Where Temple's bound loses for ¹Σ⁺, ³Σ⁺ and ³Π in LiHe₃⁷⁺ (line with spacings R, 3R/2 and R, R = 1 bohr)

Two electrons move in the continuum around fixed nuclei: He(1), Li, He(2) and He(3) lie on a line in that order, with spacings R, 3R/2 and R, where R = 1. In atomic units Ĥ = h₁ + h₂ + 1/r₁₂, with h = −∇²/2 − 2/r_He(1) − 3/r_Li − 2/r_He(2) − 2/r_He(3). Energies omit the nuclear repulsion, 4/1 + 6/1 + 6/1.5 + 4/2.5 + 6/2.5 + 4/3.5 ≈ 19.143. The point group is C∞v, of whose rotations about the z axis only multiples of 45° are used to sort the states. In each of the sectors ¹Σ⁺ (totally symmetric), ³Σ⁺ and ³Π (transforming like x), the levels are E₀ ≤ E₁ ≤ …, with each multiplet counted once. How is a trial function's residual spread over kinetic energy, and what does weighting it gain?

Bounds are rounded outwards (lower ones and ρ down, upper ones up), and gaps and percentages come from the printed numbers. Gaps, w and w·m are rounded up, and shares of ‖r‖² down.

Certified lower bounds on the levels of h include −8.699 (1σ), −6.789 (2σ), −5.677 (3σ), −4.862 (4σ), −4.430 (1π), −3.643 (2π) and −2.774 (3π). Their sums bound the levels of Ĥ, as the repulsion is positive. Bazley's projection, 1/r₁₂ ≥ (Q r₁₂ Q)⁻¹ with Q spanned by the pairs of 33 orbitals, restores part of it:

sector | some low configurations without repulsion | Bazley's E₀ ≥ | Bazley's E₁ ≥
¹Σ⁺ | (1σ)² −17.398, 1σ 2σ −15.488, 1σ 3σ −14.376 | −15.868 | −14.853
³Σ⁺ | 1σ 2σ −15.488, 1σ 3σ −14.376, 1σ 4σ −13.561 | −14.916 | −13.584
³Π | 1σ 1π −13.129, 1σ 2π −12.342, 1σ 3π −11.473 | −12.375 | −11.768

For a normalized ψ of K symmetrized correlated Gaussians, λ = ⟨Ĥ⟩ is an upper bound and r = (Ĥ − λ)ψ is the residual. If λ < ρ ≤ E₁, then (Ĥ − E₀)(Ĥ − ρ) ≥ 0, which gives Temple's E₀ ≥ λ − ‖r‖²/(ρ − λ). Even with half its kinetic energy, h is certified to stay above −15.5. So with T the electrons' kinetic energy and any s > 0, Ĥ + c ≥ (T + s)/2 for c = 31 + s/2. Dividing the product by Ĥ + c discounts the residual's short wavelengths, and gives the weighted bound E₀ ≥ λ − μ(ρ + c)/(ρ − λ) for a certified μ ≥ 2⟨r|(T + s)⁻¹|r⟩. Both norms are rounded up far enough to cover the rounding of λ.

Both norms come from m(t) = ⟨r|exp(−tT)|r⟩, in which kinetic energies above about 1/t are damped: ‖r‖² = m(0), and μ must be at least 2∫exp(−st)m(t)dt over t > 0. That integrand is convex, so trapezoids overestimate it, and any μ ≥ Σ w·m will do. The weight w is exp(−st) times the lengths of the intervals beside t, with 2/s for the unbounded one. Each sector's first table has m for several bases, and that sum for the largest, all rounded up. Its second compares some smaller bases' gaps with their error, estimated by the height δ of their λ above the best one.

¹Σ⁺ has ρ = −14.853, s = 5 and c = 33.5:

t | m, K = 16 | m, K = 64 | m, K = 256 | w | w·m
0 | 13.9 | 3.74 | 0.505 | 5.00×10⁻⁶ | 2.53×10⁻⁶
5×10⁻⁶ | not computed | not computed | 0.0355 | 2.00×10⁻⁵ | 7.10×10⁻⁷
2×10⁻⁵ | not computed | 0.982 | 0.0138 | 9.50×10⁻⁵ | 1.32×10⁻⁶
0.0001 | not computed | 0.407 | 0.00416 | 0.000480 | 2.00×10⁻⁶
0.0005 | 2.54 | 0.133 | 0.00121 | 0.00190 | 2.30×10⁻⁶
0.002 | 1.04 | 0.0445 | 0.000427 | 0.00941 | 4.02×10⁻⁶
0.01 | 0.299 | 0.0119 | 0.000112 | 0.0457 | 5.12×10⁻⁶
0.05 | 0.0642 | 0.00208 | 1.60×10⁻⁵ | 0.148 | 2.37×10⁻⁶
0.2 | 0.0103 | 0.000242 | 1.58×10⁻⁶ | 0.203 | 3.21×10⁻⁷

The sum is at most 2.07×10⁻⁵. With μ = 2.07×10⁻⁵ and λ = −15.726362 the gap is 2.07×10⁻⁵·18.647/0.873362 ≤ 0.000442, against Temple's 0.505/0.873362 ≤ 0.579. So E₀ ∈ [−15.726804, −15.726362].

K | λ | δ | ‖r‖² | μ | Temple gap/δ | weighted gap/δ
2 | −15.325 | 0.401 | 37.6 | 0.535 | 199 | 53
4 | −15.551 | 0.175 | 26.2 | 0.233 | 214 | 36
8 | −15.652 | 0.0744 | 21.0 | 0.127 | 353 | 40
16 | −15.700 | 0.0264 | 13.9 | 0.0470 | 622 | 39

³Σ⁺ has ρ = −13.584, s = 5 and c = 33.5:

t | m, K = 16 | m, K = 64 | m, K = 256 | w | w·m
0 | 12.4 | 3.54 | 0.501 | 5.00×10⁻⁶ | 2.51×10⁻⁶
5×10⁻⁶ | not computed | not computed | 0.0402 | 2.00×10⁻⁵ | 8.04×10⁻⁷
2×10⁻⁵ | not computed | not computed | 0.0164 | 9.50×10⁻⁵ | 1.56×10⁻⁶
0.0001 | not computed | 0.490 | 0.00565 | 0.000480 | 2.72×10⁻⁶
0.0005 | 3.40 | 0.178 | 0.00161 | 0.00190 | 3.06×10⁻⁶
0.002 | 1.60 | 0.0608 | 0.000529 | 0.00941 | 4.98×10⁻⁶
0.01 | 0.447 | 0.0145 | 0.000133 | 0.0457 | 6.08×10⁻⁶
0.05 | 0.0886 | 0.00229 | 1.89×10⁻⁵ | 0.148 | 2.80×10⁻⁶
0.2 | 0.0135 | 0.000246 | 1.80×10⁻⁶ | 0.203 | 3.66×10⁻⁷

The sum is at most 2.49×10⁻⁵. With μ = 2.49×10⁻⁵ and λ = −14.901086 the gap is 2.49×10⁻⁵·19.916/1.317086 ≤ 0.000377, against Temple's 0.501/1.317086 ≤ 0.381. So E₀ ∈ [−14.901463, −14.901086].

K | λ | δ | ‖r‖² | μ | Temple gap/δ | weighted gap/δ
1 | −13.766 | 1.14 | 30.2 | 1.48 | 146 | 142
2 | −14.312 | 0.589 | 30.0 | 0.758 | 70 | 35
4 | −14.613 | 0.288 | 29.5 | 0.486 | 100 | 33
8 | −14.789 | 0.112 | 20.5 | 0.186 | 152 | 27
16 | −14.868 | 0.0331 | 12.4 | 0.0642 | 292 | 30

³Π has ρ = −11.768, s = 10 and c = 36 (its Gaussians also reach ³Φ, which Bazley's bound puts above −10.619):

t | m, K = 16 | m, K = 64 | m, K = 256 | w | w·m
0 | 8.57 | 2.46 | 0.424 | 2.00×10⁻⁵ | 8.48×10⁻⁶
2×10⁻⁵ | not computed | 0.663 | 0.0145 | 0.000100 | 1.45×10⁻⁶
0.0001 | not computed | 0.256 | 0.00652 | 0.000480 | 3.13×10⁻⁶
0.0005 | 1.60 | 0.0898 | 0.00292 | 0.00190 | 5.55×10⁻⁶
0.002 | 0.669 | 0.0359 | 0.00139 | 0.00932 | 1.30×10⁻⁵
0.01 | 0.245 | 0.0108 | 0.000454 | 0.0435 | 1.98×10⁻⁵
0.05 | 0.0596 | 0.00204 | 8.99×10⁻⁵ | 0.116 | 1.05×10⁻⁵
0.2 | 0.00859 | 0.000237 | 1.09×10⁻⁵ | 0.0474 | 5.17×10⁻⁷

The sum is at most 6.25×10⁻⁵. With μ = 6.25×10⁻⁵ and λ = −12.34988 the gap is 6.25×10⁻⁵·24.232/0.58188 ≤ 0.00261, against Temple's 0.424/0.58188 ≤ 0.729. So E₀ ∈ [−12.35249, −12.34988].

K | λ | δ | ‖r‖² | μ | Temple gap/δ | weighted gap/δ
2 | −12.006 | 0.344 | 22.8 | 0.342 | 278 | 101
4 | −12.159 | 0.191 | 16.5 | 0.169 | 221 | 55
8 | −12.283 | 0.0669 | 13.1 | 0.0827 | 380 | 58
16 | −12.330 | 0.0199 | 8.57 | 0.0316 | 766 | 68

At most 2.72 m(t) of ‖r‖² can lie at kinetic energies T < 1/t, so the rest lies higher. That share is shown for the largest basis, using a lower bound on its ‖r‖². The table also gives the factors by which the error and the two norms fall as K grows, and the enclosure's width relative to the ionization energy (the ion's ground energy, from a separate trial function, less this level's upper bound: −8.691 + 15.726 = 7.035 for ¹Σ⁺, −8.691 + 14.901 = 6.210 for ³Σ⁺, −8.691 + 12.349 = 3.658 for ³Π).

sector | share of ‖r‖² | K | δ falls by | μ by | ‖r‖² by | width | seconds for the largest basis
¹Σ⁺ | 1 − 2.72·0.0355/0.504 ≥ 80% at T > 200000 | 4 → 16 | 6.6 | 5.0 | 1.9 | 0.0063% | 31
³Σ⁺ | 1 − 2.72·0.0402/0.500 ≥ 78% at T > 200000 | 4 → 16 | 8.7 | 7.6 | 2.4 | 0.0061% | 30
³Π | 1 − 2.72·0.0145/0.422 ≥ 90% at T > 50000 | 4 → 16 | 9.6 | 5.3 | 1.9 | 0.071% | 46